A moment bootstrap for the Hubbard model on the star lattice at n = 1

Spin-½ electrons move on an infinite two-dimensional lattice with sites A, B, C, D, E and F in each cell. Each cell's bonds, with the far end's cell offset in brackets, are of two types:
  α (in triangles): A–B, A–C, B–C, D–E, D–F, E–F, with t = 1
  β (between triangles): A–D, E–B(1,0), F–C(0,1), with t = 0.5
Each site has three bonds.

  H = −Σ_bonds t T_ij + Σ_sites U d_i,

with T_ij = Σ_σ (c†_iσ c_jσ + h.c.), n_i = n_i↑ + n_i↓ and d_i = n_i↑ n_i↓. Here U = 4. There is n = 1 electron per site, and e is the ground-state energy per site. Which families of operators raise the lower bound on e most?

Bounds on e are rounded outwards (lower ones down, upper ones up). Gaps and percentages come from the rounded bounds.

For any operators O_a, the matrix ⟨O_a† O_b⟩ is positive semidefinite. The expectation values (moments) of a ground state averaged over the symmetries of H obey this. So the least energy of all symmetric moments that do, and that have the given density, is a lower bound, which a sum of squares certifies. Sites are named by position, so B10 is site B of cell (1,0). The equation of motion
  [c↑(A00), H] = 4 n↓(A00) c↑(A00) − [c↑(B00) + c↑(C00)] − 0.5 c↑(D00)
suggests which O to try.

Positive density matrices on single bonds, kept throughout, give e ≥ −1.6926. At that optimum the amplitudes g = ⟨c†_i↑ c_j↑⟩ around a site have Σg² = 3 × 0.4643² ≈ 0.647, above Pauli's limit ⟨n↑⟩(1 − ⟨n↑⟩) = 0.500 × 0.500 ≈ 0.250. Operators are taken from windows: those of radius 0 to 3, counted in bonds, around the sites A00 B00 hold 2, 5, 10 and 16 sites. Taking as O every c_i and c†_i in the largest window gives −1.0807. That optimum has Σg² = 3 × 0.241² ≈ 0.174. The site is empty, spin up, spin down or doubly occupied with probabilities 0.031, 0.469, 0.469 and 0.031, for which Cauchy–Schwarz allows 0.469(√0.031 + √0.031)² ≈ 0.058, so no state has these moments. Adding b_iσ = (2n_i,−σ − 1)c_iσ gives −0.6932. With windows of radius 0, 1, 2 and 3 this bound is −1.6926, −0.7228, −0.6950 and −0.6932.

Upper bounds come from trial states. Uncorrelated sites, filled at random so as to minimize just the on-site terms, have energy 0. A Hartree–Fock state (local spins up to 0.40, hardly any net spin) gives e ≤ −0.4128. Separate strips holding 8/9 of the bonds, in matrix-product states of bond dimension 50, give e ≤ −0.4799. A gap is the distance from a lower bound to −0.4799, relative to the energy 0.4799 gained over the uncorrelated sites.

Each round now tries every remaining family and keeps the best. One-site operators fill the window of radius 3, and the others that of radius 2, which has 12 bonds. Here a pair i, j is a bond; a triple i, j, k is any three connected sites; ñ_i = n_i − 1; S is the spin. Adjoints and all spin components are included. The 4-site ρ is the density matrix of the sites A00 B00 C00 D00. A ground state also has ⟨[H, O]⟩ = 0, which is tried for number-conserving O of low degree whose equation needs no new moments. Trials above a size limit were skipped. Each entry is the rise of the rounded lower bound, in percent of the distance 0.2133 from −0.6932 to the upper bound, and 0 stands for anything under 0.05.
family | new moments at first | round 1 | round 2 | round 3 | round 4 | round 5
{n_i, n_i², S_i, c†_i c_j} | 219 | 22.7 | 2.5 | 0.7 | 0 | 0
{c_i c_i, c_i c_j} | 77 | 10.6 | 1.2 | 0 | 0 | 0
ñ_i c_j | 160 | 13.4 | 1.6 | 4.1 | 1.2 | kept
S_i c_j | 210 | 56.4 | 8.0 | kept | kept | kept
c†_i c_j c_j | 160 | 14.5 | 2.0 | 3.9 | 1.1 | not tried
S_i S_j | 47 | 4.0 | 0 | 0 | 0 | 0
{c†_i b_j, b†_i b_j} | 456 | 17.6 | 0 | 0 | 0 | not tried
S_i b_j | 210 | 38.1 | 4.0 | 8.1 | kept | kept
c†_i c_j c_k | 971 | 22.5 | 2.7 | not tried | not tried | not tried
4-site ρ | 464 | 57.5 | kept | kept | kept | kept
⟨[H, O]⟩ = 0 | 0 | 0.1 | 0.4 | 0.4 | 0.2 | 0.3
Once S_i c_j is in, the gain from S_i b_j grows from 4.0% to 8.1%. Once S_i c_j is in, the gain from ñ_i c_j grows from 1.6% to 4.1%. Most of what S_i c_j offered in round 1 is also supplied by 4-site ρ. Most of what S_i b_j offered in round 1 is also supplied by 4-site ρ.

In the ladder each row adds to those above it. The last columns are some uncertified means at one optimum. Sums and limits use their unrounded values.
added | moments | largest matrix | seconds for this solve alone | lower bound | gap | d_i | T_ij on α | T_ij on β | S_i·S_j on α | S_i·S_j on β | Σg² | its Cauchy–Schwarz limit
bonds only | 18 | 4 | <0.1 | −1.6926 | 253% | 0.157 | 1.857 | 1.857 | −0.514 | −0.514 | 0.647 | 0.216
c_i | 35 | 16 | <0.1 | −1.0807 | 125% | 0.031 | 0.963 | 0.963 | −0.704 | −0.704 | 0.174 | 0.058
b_i | 77 | 32 | <0.1 | −0.6932 | 44% | 0.083 | 0.859 | 0.673 | −0.547 | −0.447 | 0.121 | 0.139
4-site ρ | 541 | 36 | 0.8 | −0.5705 | 19% | 0.102 | 0.764 | 0.859 | −0.166 | −0.337 | 0.119 | 0.163
S_i c_j | 729 | 56 | 0.9 | −0.5535 | 15% | 0.101 | 0.766 | 0.767 | −0.170 | −0.242 | 0.110 | 0.161
S_i b_j | 1081 | 80 | 2 | −0.5363 | 12% | 0.103 | 0.767 | 0.721 | −0.167 | −0.261 | 0.106 | 0.163
ñ_i c_j | 1385 | 104 | 3 | −0.5338 | 11% | 0.102 | 0.758 | 0.737 | −0.170 | −0.281 | 0.106 | 0.163
⟨[H, O]⟩ = 0 | 1385 | 104 | 4 | −0.5331 | 11% | 0.102 | 0.758 | 0.737 | −0.169 | −0.282 | 0.106 | 0.163
A spin with three neighbours has Σ_j S_i·S_j ≥ −1.25. In the row 'b_i', a site holds a spin with probability 0.833, which allows −1.041, yet the sum is −1.541. The later rows respect this to 0.01.

From the bound −0.5331 after round 5, leaving out c_i costs 0.0390; S_i c_j costs 0.0228; b_i costs 0.0218; 4-site ρ costs 0.0147; S_i b_j costs 0.0109; ñ_i c_j costs 0.0028; ⟨[H, O]⟩ = 0 costs 0.0007.

The gap 0.0532 of the best bound splits among the terms of H by the difference of their uncertified means:
term | coefficient per site | mean in the bound | in the best trial state | part of the gap
d_i | 4 | 0.1023 | 0.0902 | −0.0484
T_ij on α bonds | −1 | 0.7579 | 0.7353 | 0.0226
T_ij on β bonds | −0.25 | 0.7368 | 0.4218 | 0.0788
These approximate parts add up to 0.0530.

Result: −0.5331 ≤ e ≤ −0.4799, a gap of 11%. The best mean-field energy found, −0.4128, is too high by 0.0671 to 0.1203.